Energy bounds for the spin-½ XXZ chain with silver-mean bonds

An infinite chain has spins Sₙ of length ½ (ħ = 1). A bond of type A adds SˣₙSˣₙ₊₁ + SʸₙSʸₙ₊₁ + 0.5 SᶻₙSᶻₙ₊₁ to H, and one of type B adds 0.5 (SˣₙSˣₙ₊₁ + SʸₙSʸₙ₊₁) + 0.25 SᶻₙSᶻₙ₊₁. The letters are those of the infinite word that A → AAB, B → A generates. Bound the ground-state energy per site, e.

Bounds are rounded outwards (lower ones down, upper ones up). Gaps come from the printed bounds.

The word begins AABAABAAABAABAAABAABAABA. The letter counts transform by [[2, 1], [1, 0]], with leading eigenvalue 1 + √2, so A and B have frequencies √2/2 and (2 − √2)/2. Counting longer words in the substituted ones gives theirs likewise. Share each term equally among the windows of three spins that hold it. H is the sum of the windows' operators, so e is at least the mean of their lowest levels.

bonds | frequency | operator | lowest level
AA | −1 + √2 | 0.5 (Sˣ₁Sˣ₂ + Sʸ₁Sʸ₂) + 0.25 Sᶻ₁Sᶻ₂ + 0.5 (Sˣ₂Sˣ₃ + Sʸ₂Sʸ₃) + 0.25 Sᶻ₂Sᶻ₃ | −(1 + √33)/16 ≈ −0.4215
AB | (2 − √2)/2 | 0.5 (Sˣ₁Sˣ₂ + Sʸ₁Sʸ₂) + 0.25 Sᶻ₁Sᶻ₂ + 0.25 (Sˣ₂Sˣ₃ + Sʸ₂Sʸ₃) + 0.125 Sᶻ₂Sᶻ₃ | −0.3390
BA | (2 − √2)/2 | 0.25 (Sˣ₁Sˣ₂ + Sʸ₁Sʸ₂) + 0.125 Sᶻ₁Sᶻ₂ + 0.5 (Sˣ₂Sˣ₃ + Sʸ₂Sʸ₃) + 0.25 Sᶻ₂Sᶻ₃ | −0.3390

So e ≥ −0.3732.

On four spins equal shares give −0.3907. Shares may depend on the word, if they still add up along the chain. These optimized and rounded ones do better:

bonds | frequency | operator | lowest level
AAA | (−4 + 3√2)/2 | 0.3 (Sˣ₁Sˣ₂ + Sʸ₁Sʸ₂) + 0.2 Sᶻ₁Sᶻ₂ + 0.4 (Sˣ₂Sˣ₃ + Sʸ₂Sʸ₃) + 0.1 Sᶻ₂Sᶻ₃ + 0.3 (Sˣ₃Sˣ₄ + Sʸ₃Sʸ₄) + 0.2 Sᶻ₃Sᶻ₄ | −0.44509
AAB | (2 − √2)/2 | 0.3 (Sˣ₁Sˣ₂ + Sʸ₁Sʸ₂) + 0.2 Sᶻ₁Sᶻ₂ + 0.5 (Sˣ₂Sˣ₃ + Sʸ₂Sʸ₃) + 0.3 Sᶻ₂Sᶻ₃ + 0.1 (Sˣ₃Sˣ₄ + Sʸ₃Sʸ₄) + 0.05 Sᶻ₃Sᶻ₄ | −0.39744
ABA | (2 − √2)/2 | 0.2 (Sˣ₁Sˣ₂ + Sʸ₁Sʸ₂) + 0.3 (Sˣ₂Sˣ₃ + Sʸ₂Sʸ₃) + 0.2 Sᶻ₂Sᶻ₃ + 0.2 (Sˣ₃Sˣ₄ + Sʸ₃Sʸ₄) | −0.27395
BAA | (2 − √2)/2 | 0.1 (Sˣ₁Sˣ₂ + Sʸ₁Sʸ₂) + 0.5 (Sˣ₂Sˣ₃ + Sʸ₂Sʸ₃) + 0.3 Sᶻ₂Sᶻ₃ + 0.3 (Sˣ₃Sˣ₄ + Sʸ₃Sʸ₄) + 0.2 Sᶻ₃Sᶻ₄ | −0.39154

So e ≥ −0.3654.

On five spins equal shares give −0.3577. These optimized and rounded ones do better:

bonds | frequency | operator | lowest level
AAAB | (−4 + 3√2)/2 | 0.26 (Sˣ₁Sˣ₂ + Sʸ₁Sʸ₂) + 0.16 Sᶻ₁Sᶻ₂ + 0.5 (Sˣ₂Sˣ₃ + Sʸ₂Sʸ₃) + 0.24 Sᶻ₂Sᶻ₃ + 0.74 (Sˣ₃Sˣ₄ + Sʸ₃Sʸ₄) + 0.34 Sᶻ₃Sᶻ₄ + 0.24 (Sˣ₄Sˣ₅ + Sʸ₄Sʸ₅) + 0.13 Sᶻ₄Sᶻ₅ | −0.7044
AABA | (2 − √2)/2 | 0.02 (Sˣ₃Sˣ₄ + Sʸ₃Sʸ₄) | −0.01
ABAA | (2 − √2)/2 | 0 | 0
BAAA | (−4 + 3√2)/2 | 0.24 (Sˣ₁Sˣ₂ + Sʸ₁Sʸ₂) + 0.12 Sᶻ₁Sᶻ₂ + 0.74 (Sˣ₂Sˣ₃ + Sʸ₂Sʸ₃) + 0.34 Sᶻ₂Sᶻ₃ + 0.5 (Sˣ₃Sˣ₄ + Sʸ₃Sʸ₄) + 0.26 Sᶻ₃Sᶻ₄ + 0.26 (Sˣ₄Sˣ₅ + Sʸ₄Sʸ₅) + 0.16 Sᶻ₄Sᶻ₅ | −0.7053
BAAB | 3 − 2√2 | 0.24 (Sˣ₁Sˣ₂ + Sʸ₁Sʸ₂) + 0.12 Sᶻ₁Sᶻ₂ + Sˣ₂Sˣ₃ + Sʸ₂Sʸ₃ + 0.5 Sᶻ₂Sᶻ₃ + Sˣ₃Sˣ₄ + Sʸ₃Sʸ₄ + 0.5 Sᶻ₃Sᶻ₄ + 0.24 (Sˣ₄Sˣ₅ + Sʸ₄Sʸ₅) + 0.13 Sᶻ₄Sᶻ₅ | −0.9942

So e ≥ −0.3446.

From above, cut the chain into blocks in symmetrized ground states, so that cut bonds average to zero. For example, open blocks have ground energies −0.625 for A, −0.313 for B, −1.356 for AAA, −1.082 for AAB and −1.275 for ABA. Optimized cuts give e ≤ −0.274 for blocks of up to 2 spins, −0.310 for 4, −0.318 for 6, −0.321 for 8, −0.324 for 10, −0.325 for 12 and −0.326 for 14. With up to six, the main blocks are AAA (48.5% of the spins), AABAA (30.2%) and AA (21.3%). After 8 substitutions A and B become blocks of 1393 and 577 spins that tile the chain with the frequencies of A and B. On them, matrix-product states of bond dimension 16 have energies of at most −458.88 and −190.16, so the mean energy over the mean length gives e ≤ −0.3294.

In the optimized lower bounds below, each window may pass to the next any operator on their common spins, which can beat the shares printed above. A gap is the distance to −0.3294, as a fraction of |e| ≈ 0.3294.

spins | words | equal shares | gap | optimized | gap | time
3 | 3 | −0.3732 | 13% | −0.3732 | 13% | 0.1 s
4 | 4 | −0.3907 | 19% | −0.365 | 11% | 0.2 s
5 | 5 | −0.3577 | 8.6% | −0.344 | 4.4% | 0.4 s
6 | 6 | −0.365 | 11% | −0.344 | 4.4% | 1 s
7 | 7 | −0.351 | 6.6% | −0.3374 | 2.4% | 7 s

Hence −0.3374 ≤ e ≤ −0.3294. The lower bound comes from the optimized windows of seven spins in this table, by a separate certificate that is not printed.